Power iteration with two-sided bounds for the Ising model in a tilted field on two triangles that share a side

The bonds ⟨ij⟩ are 1–2, 1–3, 2–3, 2–4, 3–4. With Pauli matrices, H = Σ J ZᵢZⱼ − Σ h Xᵢ − Σ b Zᵢ. Enclose the lowest eigenvalue E₀ for
  (a) J = −1; h = 4; b = 1
  (b) J = 1; h = 2; b = 1
  (c) J = 1; h = 4; b = 2

Bounds are rounded outwards (lower ones down, upper ones up). Percentages come from the rounded numbers as printed.

(a) No off-diagonal element is positive, so by Perron–Frobenius some ground state is nonnegative and has every symmetry. Up to the site permutations (1 4) and (2 3), the amplitudes (with their weights) are ψ₁ on ↑↑↑↑ (1), ψ₂ on ↓↑↑↑ (2), ψ₃ on ↑↓↑↑ (2), ψ₄ on ↓↓↑↑ (4), ψ₅ on ↓↑↑↓ (1), ψ₆ on ↑↓↓↑ (1), ψ₇ on ↓↓↓↑ (2), ψ₈ on ↓↓↑↓ (2), ψ₉ on ↓↓↓↓ (1). The weight w counts the configurations that share an amplitude. H is symmetric for the squared norm Σ wψ², and ⟨H⟩ = Σ wψ(Hψ)/Σ wψ². On the amplitudes, H acts as
  (Hψ)₁ = −9ψ₁ − 8ψ₂ − 8ψ₃
  (Hψ)₂ = −4ψ₁ − 3ψ₂ − 8ψ₄ − 4ψ₅
  (Hψ)₃ = −4ψ₁ − ψ₃ − 8ψ₄ − 4ψ₆
  (Hψ)₄ = −4ψ₂ − 4ψ₃ + ψ₄ − 4ψ₇ − 4ψ₈
  (Hψ)₅ = −8ψ₂ + 3ψ₅ − 8ψ₈
  (Hψ)₆ = −8ψ₃ + 3ψ₆ − 8ψ₇
  (Hψ)₇ = −8ψ₄ − 4ψ₆ + ψ₇ − 4ψ₉
  (Hψ)₈ = −8ψ₄ − 4ψ₅ + 3ψ₈ − 4ψ₉
  (Hψ)₉ = −8ψ₇ − 8ψ₈ − ψ₉

For any positive ψ, E₀ lies between the least and the greatest ratio Hψ/ψ (Collatz–Wielandt), taken entry by entry. A well-chosen constant minus H amplifies the ground state, at least for the first few steps. Apply −2 − H repeatedly, removing common factors. Each row gives valid bounds, rounded outwards, with the first entry that sets each, and the best are kept:
ψ | Hψ | least ratio | greatest ratio
(1, 1, 1, 1, 1, 1, 1, 1, 1) | (−25, −19, −17, −15, −13, −13, −15, −13, −17) | −25.0000 (ψ₁) | −13.0000 (ψ₅)
(23, 17, 15, 13, 11, 11, 13, 11, 15) | (−463, −291, −255, −211, −191, −191, −195, −175, −207) | −20.1305 (ψ₁) | −13.8000 (ψ₉)
(417, 257, 225, 185, 169, 169, 169, 153, 177) | (−7609, −4595, −4049, −3031, −2773, −2645, −2695, −2405, −2753) | −18.2471 (ψ₁) | −15.5536 (ψ₉)
The last ψ has ⟨H⟩ = −12649536/736528 ≤ −17.1745.

Hence −18.2471 ≤ E₀ ≤ −17.1745, a gap of 13% of the trial energy's depth below the best unsymmetrized configuration (at −9). Numerically (uncertified) E₀ ≈ −17.3228, so the lower bound has 86% of the slack.

(b) Now
  (Hψ)₁ = ψ₁ − 4ψ₂ − 4ψ₃
  (Hψ)₂ = −2ψ₁ − ψ₂ − 4ψ₄ − 2ψ₅
  (Hψ)₃ = −2ψ₁ − 3ψ₃ − 4ψ₄ − 2ψ₆
  (Hψ)₄ = −2ψ₂ − 2ψ₃ − ψ₄ − 2ψ₇ − 2ψ₈
  (Hψ)₅ = −4ψ₂ − 3ψ₅ − 4ψ₈
  (Hψ)₆ = −4ψ₃ − 3ψ₆ − 4ψ₇
  (Hψ)₇ = −4ψ₄ − 2ψ₆ + 3ψ₇ − 2ψ₉
  (Hψ)₈ = −4ψ₄ − 2ψ₅ + ψ₈ − 2ψ₉
  (Hψ)₉ = −4ψ₇ − 4ψ₈ + 9ψ₉

Apply 6 − H repeatedly:
ψ | Hψ | least ratio | greatest ratio
(1, 1, 1, 1, 1, 1, 1, 1, 1) | (−7, −9, −11, −9, −11, −11, −5, −7, 1) | −11.0000 (ψ₃) | 1.0000 (ψ₉)
(13, 15, 17, 15, 17, 17, 11, 13, 5) | (−115, −135, −171, −127, −163, −163, −71, −91, −51) | −10.2000 (ψ₉) | −6.4545 (ψ₇)
(193, 225, 273, 217, 265, 265, 137, 169, 81) | (−1799, −2009, −2603, −1825, −2371, −2435, −1149, −1391, −495) | −9.5348 (ψ₃) | −6.1111 (ψ₉)
The last ψ has ⟨H⟩ = −6355264/717584 ≤ −8.8564.

Hence −9.5348 ≤ E₀ ≤ −8.8564, a gap of 12% of the trial energy's depth below the best unsymmetrized configuration (at −3). Numerically E₀ ≈ −8.9044, so the lower bound has 93% of the slack.

(c) Now
  (Hψ)₁ = −3ψ₁ − 8ψ₂ − 8ψ₃
  (Hψ)₂ = −4ψ₁ − 3ψ₂ − 8ψ₄ − 4ψ₅
  (Hψ)₃ = −4ψ₁ − 5ψ₃ − 8ψ₄ − 4ψ₆
  (Hψ)₄ = −4ψ₂ − 4ψ₃ − ψ₄ − 4ψ₇ − 4ψ₈
  (Hψ)₅ = −8ψ₂ − 3ψ₅ − 8ψ₈
  (Hψ)₆ = −8ψ₃ − 3ψ₆ − 8ψ₇
  (Hψ)₇ = −8ψ₄ − 4ψ₆ + 5ψ₇ − 4ψ₉
  (Hψ)₈ = −8ψ₄ − 4ψ₅ + 3ψ₈ − 4ψ₉
  (Hψ)₉ = −8ψ₇ − 8ψ₈ + 13ψ₉

Apply 6 − H repeatedly:
ψ | Hψ | least ratio | greatest ratio
(1, 1, 1, 1, 1, 1, 1, 1, 1) | (−19, −19, −21, −17, −19, −19, −11, −13, −3) | −21.0000 (ψ₃) | −3.0000 (ψ₉)
(25, 25, 27, 23, 25, 25, 17, 19, 9) | (−491, −459, −519, −375, −427, −427, −235, −263, −171) | −19.6400 (ψ₁) | −13.8235 (ψ₇)
(641, 609, 681, 513, 577, 577, 337, 377, 225) | (−12243, −10803, −12381, −8529, −9619, −9875, −5627, −6181, −2787) | −19.0999 (ψ₁) | −12.3866 (ψ₉)
The last ψ has ⟨H⟩ = −75698432/4360720 ≤ −17.3591.

Hence −19.0999 ≤ E₀ ≤ −17.3591, a gap of 14% of the trial energy's depth below the best unsymmetrized configuration (at −5). Numerically E₀ ≈ −17.4464, so the lower bound has 95% of the slack.